Ground-state energy in 3 dimensions of jellium with the softened repulsion 1/(r² + 1)

Identical classical particles lie in 3 dimensions at mean density 1, with the pair energy v(r) = 1/(r² + 1). A uniform neutralizing background removes the k = 0 Fourier component. Bound e₀, the infimum of the energy per particle e over all periodic configurations, with any cell and any number of particles in it.

Bounds are rounded outwards (lower ones down, upper ones up). Gaps come from the printed bounds, and shares of the slack are rounded so that they add up.

The potential is a mixture of Gaussians, v = ∫ exp(−τr²) dμ with dμ = exp(−τ) dτ. Each is positive and has a positive transform, so it contributes at least the larger of 0 and [(π/τ)^(3/2) − 1]/2, before the background is subtracted. So split v at τ = π into the narrow part s and the wide part w, with ŵ(k) = ∫₀^π (π/τ)^(3/2) exp(−π²k²/τ) dμ. Poisson summation gives
e = b + ½ Σ n s(r) + ½ Σ m ŵ(k),
where n is the mean number of partners at distance r, m ≥ 0 is the Bragg intensity at |k| > 0 (1 for each reciprocal vector of a lattice), and transforms use exp(−2πik·x). Both sums are nonnegative, as in Onsager's argument, so e₀ ≥ b = [−ŝ(0) − w(0)]/2 ≈ (−0.0309222 − 0.9567861)/2, which rounds down to −0.4938542.

Crystals, with both sums taken over all shells and their tails bounded:
crystal | first two r (n) | ½ Σ n s | first two k (m) | ½ Σ m ŵ | e, at most
bcc | 1.091 (8), 1.26 (6) | 0.002219 | 1.122 (12), 1.587 (6) | 0.006545 | −0.485090
fcc | 1.122 (12), 1.587 (6) | 0.0022054 | 1.091 (8), 1.26 (6) | 0.0066980 | −0.484950
ideal hcp | 1.122 (12), 1.587 (6) | 0.0022055 | 1.029 (1.5), 1.091 (2) | 0.0067220 | −0.484926
A15 | 1 (1.5), 1.118 (6) | 0.0023044 | 1 (1.5), 1.118 (6) | 0.0071524 | −0.484397
simple cubic | 1 (6), 1.414 (12) | 0.002966 | 1 (6), 1.414 (12) | 0.010502 | −0.480386
diamond | 0.866 (4), 1.414 (12) | 0.004855 | 0.866 (4), 1.414 (12) | 0.022653 | −0.466346

The sums can't both be small. For any radial Schwartz function g, Σ n g(r) − Σ m ĝ(k) = ĝ(0) − g(0), so g ≤ s and ĝ ≥ −ŵ give Cohn and Kumar's bound e₀ ≥ b + [ĝ(0) − g(0)]/2. One shell, the same in r and k, satisfies this identity for every cubic in x = πr² times e⁻ˣ if 8x² − 42x + 35 = 0 and n = m = eˣ/((4/3)x − 1). The larger root is x = 4.211, so r = 1.1578 and n = 14.61. A cubic can thus gain at most (14.61/2)(0.0002738 + 0.0007754), which rounds up to 0.00767. With x = πr² and y = πk², the transform takes x, x², x³ times e⁻ˣ to 1.5 − y, 3.75 − 5y + y², 13.125 − 26.25y + 10.5y² − y³ times e⁻ʸ. So
g = (−0.033 + 0.000997x + 0.00868x² − 0.00143x³) e⁻ˣ has
ĝ = (−0.01772325 − 0.0068595y − 0.006335y² + 0.00143y³) e⁻ʸ.
Interval arithmetic proves both inequalities for this pair, which gains 0.007638375: e₀ ≥ −0.4863.

Optimized polynomials, verified in the same way. Gaps are relative to the correlation energy, 0.4851, by which the upper bound undercuts the 0 of uncorrelated particles. The shells (uncertified) are the first with a weight over 0.001 in the relaxed optimum, the cheapest n, m ≥ 0 that obey Poisson's formula to that degree. No configuration need have them.
degree | r (n) | k (m) | lower bound | gap | seconds
3 | 1.158 (14.6) | 1.158 (14.6) | −0.48619 | 0.23% | 0.04
7 | 1.144 (13.5), 1.918 (33.5) | 1.144 (13.5), 1.918 (33.5) | −0.485763 | 0.14% | 0.07
11 | 1.142 (13.4), 1.886 (27.8) | 1.142 (13.4), 1.886 (27.8) | −0.485727 | 0.13% | 0.09
19 | 1.142 (13.4), 1.871 (25) | 1.142 (13.4), 1.871 (25) | −0.485714 | 0.13% | 0.1
31 | 1.142 (13.4), 1.871 (24.9) | 1.142 (13.4), 1.871 (24.9) | −0.485714 | 0.13% | 0.2
So −0.485714 ≤ e₀ ≤ −0.485090.

On the bcc crystal, the slack n (s − g)/2 or m (ŵ + ĝ)/2 of the last g is shared as 22.9% at r = 1.091, 35.5% at r = 1.26, 2.6% at r = 1.782, 6.8% at k = 1.122, 29.0% at k = 1.587, 1.1% at k = 1.944 and 2.1% farther out.

With the g of degree 31, Σ n (s − g) is at most twice the gap of 0.000624 in any configuration at least as good as the best crystal here. For r ≤ 0.9, s − g ≥ 0.0016, so a particle averages at most 0.78 partners there, where an ideal gas has 3.1.